Relaxation rate of a kinetically constrained three-state chain

In equilibrium the sites of an infinite chain independently hold 0, 1 or 2, with probabilities 1/4, 1/2 and 1/4. Site i is redrawn at rate 1 in the surroundings 0·0, 0·1, 1·1, 2·1, 2·2 (the dot is site i), and is frozen otherwise. Bound the generator's gap Δ.

All bounds are rounded outwards (lower ones down, upper ones up). The percentage width comes from the printed bounds.

Minus the generator is H = Σhᵢ, where hᵢ = g(1 − average over site i), and the rate g depends on the context, which is written with a dot for that site. A site with 1 on its right is always mobile, so that string can spread to free any site, and only constants are invariant.

On 2 free sites (in parentheses) between fixed ones, the slowest blocks of H are
0(00,01,02,10,11,20,21)0 (and 3 more with this spectrum): [[6,−2,−1,−2,0,−1,0], [−1,5,−1,0,−2,0,−1], [−1,−2,3,0,0,0,0], [−1,0,0,2,0,−1,0], [0,−1,0,0,2,0,−1], [−1,0,0,−2,0,3,0], [0,−1,0,0,−2,0,3]]/4, characteristic polynomial x(x − 1)²(16x² − 32x + 13)(4x² − 8x + 1), eigenvalues 0, (2 − √3)/2, (4 − √3)/4, 1 (×2), (4 + √3)/4, …
1(00,01,02,10,11,12,20,21,22)1: [[3,−2,−1,0,0,0,0,0,0], [−1,5,−1,0,−2,0,0,−1,0], [−1,−2,3,0,0,0,0,0,0], [0,0,0,3,−2,−1,0,0,0], [0,−1,0,−1,4,−1,0,−1,0], [0,0,0,−1,−2,3,0,0,0], [0,0,0,0,0,0,3,−2,−1], [0,−1,0,0,−2,0,−1,5,−1], [0,0,0,0,0,0,−1,−2,3]]/4, characteristic polynomial x(x − 1)⁴(2x² − 4x + 1)², eigenvalues 0, (2 − √2)/2 (×2), 1 (×4), (2 + √2)/2 (×2)

Upper bounds. A test function Σₓe^(ikx)uₓ gives Δ ≤ f/S, its Dirichlet form over its variance, per site. Below, [w] is 1 where the string w occurs and 0 elsewhere. For u = [10] at k = π, f sums probability × rate × |change|² over one direction of each move that contributes: 0(1→0)0 1/32 × 1/4 × 1; 0(2→1)0 1/64 × 1/2 × 1; 1(1→0)1 1/8 × 1/4 × 1; 1(2→0)1 1/16 × 1/4 × 1. S is the Fourier sum of the covariances at all distances. The best few distinct bounds from each length of string, with k the best multiple of π/2 or π/3 for each u:
u | mean | covariance at distance 0, 1, … | k | S | f | Δ ≤
[0] | 1/4 | 3/16 | 0 | 3/16 | 15/128 | 5/8
[00] | 1/16 | 15/256, 3/256 | π | 9/256 | 3/128 | 2/3
[10] | 1/8 | 7/64, −1/64 | π | 9/64 | 1/16 | 4/9
[002] | 1/64 | 63/4096, −1/4096, −1/4096 | π | 63/4096 | 23/2048 | 46/63
[100] | 1/32 | 31/1024, −1/1024, −1/1024 | π | 31/1024 | 5/256 | 20/31
Optimizing u on 1, 2, 3, 4, 5 sites (2, 6, 18, 54, 162 parameters, 0.2 s) gives Δ ≤ 5/8, 0.279, 0.170, 0.155, 0.152 at k = 0, π, π, π, π.

Lower bounds. Let εₘ be the least nonzero level of m consecutive terms with the worst fixed boundary. Terms more than 1 apart commute, so their products are ≥ 0, and ‖h‖ ≤ 1. Squaring the block and adding its translates, as Knabe did, then gives Δ ≥ (mεₘ − 1)/(m − 1), which no length below makes positive. More flexibly, a semidefinite program makes Σᵢⱼhᵢhⱼ/(m − |i − j|) − γΣhᵢ/m + Y⊗1 − 1⊗Y ≥ 0 on the block, where Y acts on the excited states of m − 1 terms, within each class of strings that they connect. Over all translates Y cancels and only distant products are missing, so H² ≥ γH and Δ ≥ γ.
m | largest matrix | εₘ ≥ | that boundary | unknowns in Y | γ | seconds
2 | 9 | 0.1339 | 0…0 | 15 | fails (≈ −0.60) | 0.04
3 | 27 | 0.0202 | 0…2 | 212 | fails (≈ −0.11) | 0.1
4 | 81 | 0.0183 | 0…0 | 2767 | 0.00676 | 7
5 | 243 | 0.0147 | 0…0 | – | not run | 0.3

What mattered at m = 4. Each version of that inequality is limited by a worst block state (uncertified), whose products at distance 0, 1, … add up to about the best γ, in units of its energy. With Y = 0 it has 8, 41, 42, 9% of its energy on successive terms (averaged over degenerate states), whereas Y forces equal shares.
version | % of its energy in the leading contexts | products by distance | γ
Y = 0 | 0·0: 40.8, 2·2: 40.8, 0·1: 8.7, 2·1: 8.7, the rest: 1.0 | 1.000, −1.309, 0.006, 0.0004 | none
no products beyond distance 1 | 1·1: 28, 0·0: 27, 2·2: 27, 0·1: 9, the rest: 9 | 1.000, −1.087 | none
full | 0·0: 43.2, 2·2: 43.2, 1·1: 4.8, 0·1: 4.4, the rest: 4.4 | 1.0000, −1.0415, 0.0432, 0.0050 | 0.00676

So 0.00676 ≤ Δ ≤ 0.152, a width of 96% of the upper bound.